Sums of squares for the ANNNI chain

Each site n ∈ ℤ has a spin ½, with Pauli matrices Xₙ, Yₙ, Zₙ, and

H = Σₙ [−XₙXₙ₊₁ + 0.5 XₙXₙ₊₂ − 0.5 Zₙ].

Bound the ground-state energy per site, e, by writing H as a constant plus squares.

Bounds are rounded outwards (lower ones down, upper ones up). Gaps come from the printed numbers.

Term by term, e ≥ −2. Anticommuting terms do better: (−X₁X₂ − 0.5Z₁)² = 1.25, which leaves 0.5X₁X₃, so e ≥ −√1.25 − 0.5 ≥ −1.619.

A square A†A has a nonnegative mean, and a Pauli string's lies in [−1, 1]. Write ≃ for equality once summed over translates.
A = 5X₁ − 6X₂ + 8X₃ + 5iY₃ has A†A = 150 − 80Z₃ − 60X₁X₂ − 96X₂X₃ + 80X₁X₃ ≃ 150 − 80Z₁ − 156X₁X₂ + 80X₁X₃.
The summand of H is then ≃ 0.00625 A†A − 0.9375 − 0.025 X₁X₂, so e ≥ −0.9375 − 0.025 = −0.9625.

A better choice:
B = 11X₁Y₂ + 9iY₁Y₂ + 4iX₂X₃ + 5iX₂X₄ has B†B = 243 − 198Z₁ + 40X₃X₄ + 88X₁Z₂X₃ + 110X₁Z₂X₄ ≃ 243 − 198Z₁ + 40X₁X₂ + 88X₁Z₂X₃ + 110X₁Z₂X₄.
C = 6 + 2iX₁Y₂ − 11X₂X₃ − 6iX₂Y₃ − 5X₃X₄ + 5X₂X₄ has C†C = 247 − 132Z₃ − 182X₂X₃ − 170X₃X₄ + 170X₂X₄ + 44X₁Z₂X₃ − 60X₂Z₃X₄ − 20X₁Z₂X₄ ≃ 247 − 132Z₁ − 352X₁X₂ + 170X₁X₃ − 16X₁Z₂X₃ − 20X₁Z₂X₄.
The summand of H is then ≃ 0.00053 B†B + 0.0029 C†C − 0.84509 − 0.01226 Z₁ − 0.0004 X₁X₂ + 0.007 X₁X₃ − 0.00024 X₁Z₂X₃ − 0.0003 X₁Z₂X₄, so e ≥ −0.86529, after subtracting the sizes of the leftover strings.

A better choice:
D = 10 − 6Z₃ − 7X₂X₃ − 3Y₂Y₃ + 4Y₃Y₄ + 5X₁X₃ − 4X₁X₂Z₃ has D†D = 251 − 120Z₃ − 22X₁X₂ − 140X₂X₃ − 60Y₂Y₃ − 42Z₂Z₃ + 80Y₃Y₄ + 100X₁X₃ − 24Y₂Y₄ − 80X₁X₂Z₃ + 24X₁Z₂X₃ ≃ 251 − 120Z₁ − 162X₁X₂ + 20Y₁Y₂ − 42Z₁Z₂ + 100X₁X₃ − 24Y₁Y₃ − 80X₁X₂Z₃ + 24X₁Z₂X₃.
E = 7 − 3Z₃ − 7X₂X₃ − 3iY₂X₃ + 6X₁X₃ + 3iY₁X₃ − 2X₁X₂Z₃ has E†E = 165 − 36Z₁ − 42Z₂ − 42Z₃ − 72X₁X₂ − 18Y₁Y₂ − 98X₂X₃ − 18Y₂Y₃ + 84X₁X₃ + 18Y₁Y₃ − 28X₁X₂Z₃ ≃ 165 − 120Z₁ − 170X₁X₂ − 36Y₁Y₂ + 84X₁X₃ + 18Y₁Y₃ − 28X₁X₂Z₃.
F = 10 − 4Z₃ − 9X₁X₂ − 10X₂X₃ − 3iY₂X₃ + 2Y₂Y₃ + 9X₁X₃ + 5X₁X₂Z₃ + iX₁Y₂Z₃ has F†F = 417 − 70Z₂ − 182Z₃ − 400X₁X₂ − 362X₂X₃ + 34Y₂Y₃ + 58Z₂Z₃ + 356X₁X₃ + 172X₁X₂Z₃ − 34X₁Z₂X₃ ≃ 417 − 252Z₁ − 762X₁X₂ + 34Y₁Y₂ + 58Z₁Z₂ + 356X₁X₃ + 172X₁X₂Z₃ − 34X₁Z₂X₃.
The summand of H is then ≃ 0.00108 D†D + 0.00144 E†E + 0.00076 F†F − 0.8256 − 0.00608 Z₁ − 0.00112 X₁X₂ + 0.0044 Y₁Y₂ + 0.00128 Z₁Z₂ + 0.00048 X₁X₃ − 0.004 X₁X₂Z₃ − 0.00008 X₁Z₂X₃, so e ≥ −0.84304, after subtracting the sizes of the leftover strings.

Matrix-product states of bond dimension χ give e ≤ −0.773 (χ = 2), −0.7906 (χ = 4) and −0.7909 (χ = 8 to 32). From its unrounded means, the best has ⟨D†D⟩ = 14.9, ⟨E†E⟩ = 10.7 and ⟨F†F⟩ = 13.8. With their weights these contribute 0.0161 + 0.0154 + 0.0105 = 0.0420 to its excess of about 0.0521 over −0.84304, and the leftover strings the rest. The best product state found has −0.7222, which puts the correlation energy at about 0.0687. Gaps to −0.7909 below are fractions of that.

A semidefinite program finds the best squares built from all strings, of limited length, in a window of sites, with leftover terms of H bounded by their size:

most factors | most sites spanned | window | strings | e ≥ | gap | time
1 | 1 | 4 | 13 | −0.893 | 149% | 0.01 s
1 | 1 | 12 | 37 | −0.875 | 122% | 0.02 s
2 | 2 | 4 | 40 | −0.872 | 118% | 0.02 s
2 | 2 | 10 | 112 | −0.853 | 90% | 0.09 s
2 | 3 | 6 | 100 | −0.804 | 19% | 0.08 s
3 | 3 | 4 | 112 | −0.815 | 35% | 0.06 s
3 | 3 | 6 | 208 | −0.804 | 19% | 0.4 s
2 | 3 | 10 | 184 | −0.7965 | 8.2% | 0.4 s
3 | 3 | 8 | 304 | −0.7954 | 6.6% | 3 s
3 | 4 | 6 | 397 | −0.804 | 19% | 2 s

So −0.7954 ≤ e ≤ −0.7909. The lower bound comes from the row (3, 3, 8), by a separate certificate that is not printed. The row (2, 3, 10) falls from −0.7965 to −0.839 when the squares may not use XₙXₙ₊₂ anywhere, −0.839 without XₙXₙ₊₁, −0.805 without the identity, −0.7998 without Xₙ, −0.7994 without Yₙ, −0.7970 without Zₙ, −0.7969 without XₙYₙ₊₁ and −0.7969 without YₙXₙ₊₁. Other strings, which it uses no more than these, were not tested.

uncertified mean | best row's optimum | trial state
XₙXₙ₊₁ | 0.345 | 0.361
XₙXₙ₊₂ | −0.179 | −0.130
Zₙ | 0.722 | 0.730
YₙYₙ₊₁ | −0.357 | −0.384
ZₙZₙ₊₁ | 0.638 | 0.674
YₙYₙ₊₂ | 0.142 | 0.139
XₙXₙ₊₁Zₙ₊₂ | 0.391 | 0.385
XₙZₙ₊₁Xₙ₊₂ | −0.327 | −0.287